Forces and potentials from energy bounds for ¹Σ⁺ and ³Σ⁺ in LiHe₂⁵⁺ (line with spacings R and 3R/2, R = 1 bohr)

Two electrons move in the continuum around fixed nuclei: Li, He(1) and He(2) lie on a line in that order, with spacings R and 3R/2, where R = 1. In atomic units Ĥ = h₁ + h₂ + 1/r₁₂, with h = −∇²/2 − 3/r_Li − 2/r_He(1) − 2/r_He(2). Energies omit the nuclear repulsion, 6/1 + 4/1.5 + 6/2.5 ≈ 11.067. The point group is C∞v, of whose rotations about the z axis only multiples of 45° are used to sort the states. In each of the sectors ¹Σ⁺ (totally symmetric) and ³Σ⁺, the levels are E₀ ≤ E₁ ≤ …, with each multiplet counted once. What does an enclosure of E₀ prove about the exact state?

Bounds are rounded outwards (lower ones and ρ down, upper ones up), and the factor 2λ + 2c − s is rounded up. Relative widths come from the printed numbers.

Certified lower bounds on the levels of h include −7.541 (1σ), −5.444 (2σ), −4.301 (3σ) and −2.870 (4σ). Their sums bound the levels of Ĥ, as the repulsion is positive. Bazley's projection, 1/r₁₂ ≥ (Q r₁₂ Q)⁻¹ with Q spanned by the pairs of 38 orbitals, restores part of it:

sector | some low configurations without repulsion | Bazley's E₀ ≥ | Bazley's E₁ ≥
¹Σ⁺ | (1σ)² −15.082, 1σ 2σ −12.985, 1σ 3σ −11.842 | −13.629 | −11.940
³Σ⁺ | 1σ 2σ −12.985, 1σ 3σ −11.842, 1σ 4σ −10.411 | −12.219 | −11.280

A normalized ψ of K correlated Gaussians has λ = ⟨Ĥ⟩ and r = (Ĥ − λ)ψ. Even with half its kinetic energy, h is certified to stay above −13.4. So with T the electrons' kinetic energy and any s > 0, Ĥ + c ≥ (T + s)/2 for c = 26.8 + s/2. Given ρ ≤ E₁ and μ ≥ ⟨r|(Ĥ + c)⁻¹|r⟩, the weighted Temple inequality bounds λ − E₀ by ε = μ(ρ + c)/(ρ − λ). Where Bazley's bound on E₀ is closer, ε is the distance to that. The part χ of ψ orthogonal to the exact state lies above ρ and has ⟨χ|Ĥ − E₀|χ⟩ ≤ ε, so ‖χ‖² ≤ b = ε/(ρ − λ) and ⟨χ|T|χ⟩ ≤ τ = 2ε + (2λ + 2c − s)b. By hydrogen's inequality ⟨χ|1/r|χ⟩ ≤ ‖χ‖‖∇χ‖, its 1/r₁₂ is at most √(bτ), and its Σ1/r over both electrons twice that. For an operator A ≥ 0, √⟨A⟩ obeys the triangle inequality, so the exact mean lies between the two values (√⟨ψ|A|ψ⟩ ± √⟨χ|A|χ⟩)², once the larger is divided by 1 − b. Each step is rounded outwards, with μ covering the rounding of λ, and each ± has one more unit in its last digit for the rounding of the root before it.

¹Σ⁺ has ρ = −11.94, s = 5 and c = 29.3. Some smaller bases give:

K | λ | μ | ε | b | τ | √(T in ψ) ± √τ | exact T
32 | −13.5115 | 0.00583 | 0.0645 | 0.0411 | 1.23 | 2.64 ± 1.12 | [2, 15]
64 | −13.51363 | 0.000645 | 0.00712 | 0.00453 | 0.135 | 2.637 ± 0.369 | [5.1, 9.1]
128 | −13.513857 | 5.11×10⁻⁵ | 0.000564 | 0.000359 | 0.0107 | 2.637 ± 0.105 | [6.4, 7.6]

At K = 256 (51 s), λ = −13.5138744 and μ = 5.38×10⁻⁶. Rounding up, ε = 0.0000594, b = 0.0000594/1.5738744 = 3.78×10⁻⁵, τ = 2·0.0000594 + 26.58·3.78×10⁻⁵ = 0.00113 and √(bτ) = 0.000207.

A | mean in ψ | its root ± √(bound in χ) | exact mean | relative width
T | 6.95600 | 2.6374 ± 0.0338 | [6.77, 7.14] | 5.3%
1/r₁₂ | 1.39115 | 1.1795 ± 0.0145 | [1.357, 1.426] | 5.0%
Σ1/r_Li | 4.73777 | 2.1766 ± 0.0205 | [4.64, 4.83] | 4.0%
Σ1/r_He(1) | 2.86901 | 1.6938 ± 0.0205 | [2.79, 2.94] | 5.2%
Σ1/r_He(2) | 0.95484 | 0.9772 ± 0.0205 | [0.915, 0.996] | 8.5%

³Σ⁺ has ρ = −11.28, s = 5 and c = 29.3. Some smaller bases give:

K | λ | μ | ε | b | τ | √(T in ψ) ± √τ | exact T
32 | −12.186 | 0.00983 | 0.033 | 0.0365 | 1.14 | 2.69 ± 1.08 | [2, 15]
64 | −12.1906 | 0.00125 | 0.0248 | 0.0273 | 0.848 | 2.688 ± 0.922 | [3, 14]
128 | −12.19112 | 0.000108 | 0.00214 | 0.00235 | 0.0730 | 2.688 ± 0.272 | [5.8, 8.8]

At K = 256 (49 s), λ = −12.191162 and μ = 1.03×10⁻⁵. Rounding up, ε = 0.000204, b = 0.000204/0.911162 = 0.000224, τ = 2·0.000204 + 29.22·0.000224 = 0.00696 and √(bτ) = 0.00125.

A | mean in ψ | its root ± √(bound in χ) | exact mean | relative width
T | 7.22317 | 2.6876 ± 0.0836 | [6.78, 7.69] | 13%
1/r₁₂ | 0.72812 | 0.8533 ± 0.0355 | [0.66, 0.80] | 19%
Σ1/r_Li | 3.79508 | 1.9481 ± 0.0501 | [3.60, 4.00] | 11%
Σ1/r_He(1) | 2.88632 | 1.6989 ± 0.0501 | [2.71, 3.06] | 12%
Σ1/r_He(2) | 1.49229 | 1.2216 ± 0.0501 | [1.37, 1.62] | 17%

The total energy E is E₀ ∈ [λ − ε, λ] plus the centres' own [11.0666, 11.0667]. The virial theorem gives the force on a uniform stretch, −R dE/dR = E + ⟨T⟩:

state | E | E + ⟨T⟩ | dE/dR | the frame tends to
¹Σ⁺ | [−2.4474, −2.4471] | [4.3226, 4.6929] | [−4.70, −4.32] | expand
³Σ⁺ | [−1.1248, −1.1244] | [5.6552, 6.5656] | [−6.57, −5.65] | expand

The exact means are ordered (with overlapping ones in braces) as follows.
T: {¹Σ⁺, ³Σ⁺}
1/r₁₂: ³Σ⁺ < ¹Σ⁺
Σ1/r_Li: ³Σ⁺ < ¹Σ⁺
Σ1/r_He(1): {³Σ⁺, ¹Σ⁺}
Σ1/r_He(2): ¹Σ⁺ < ³Σ⁺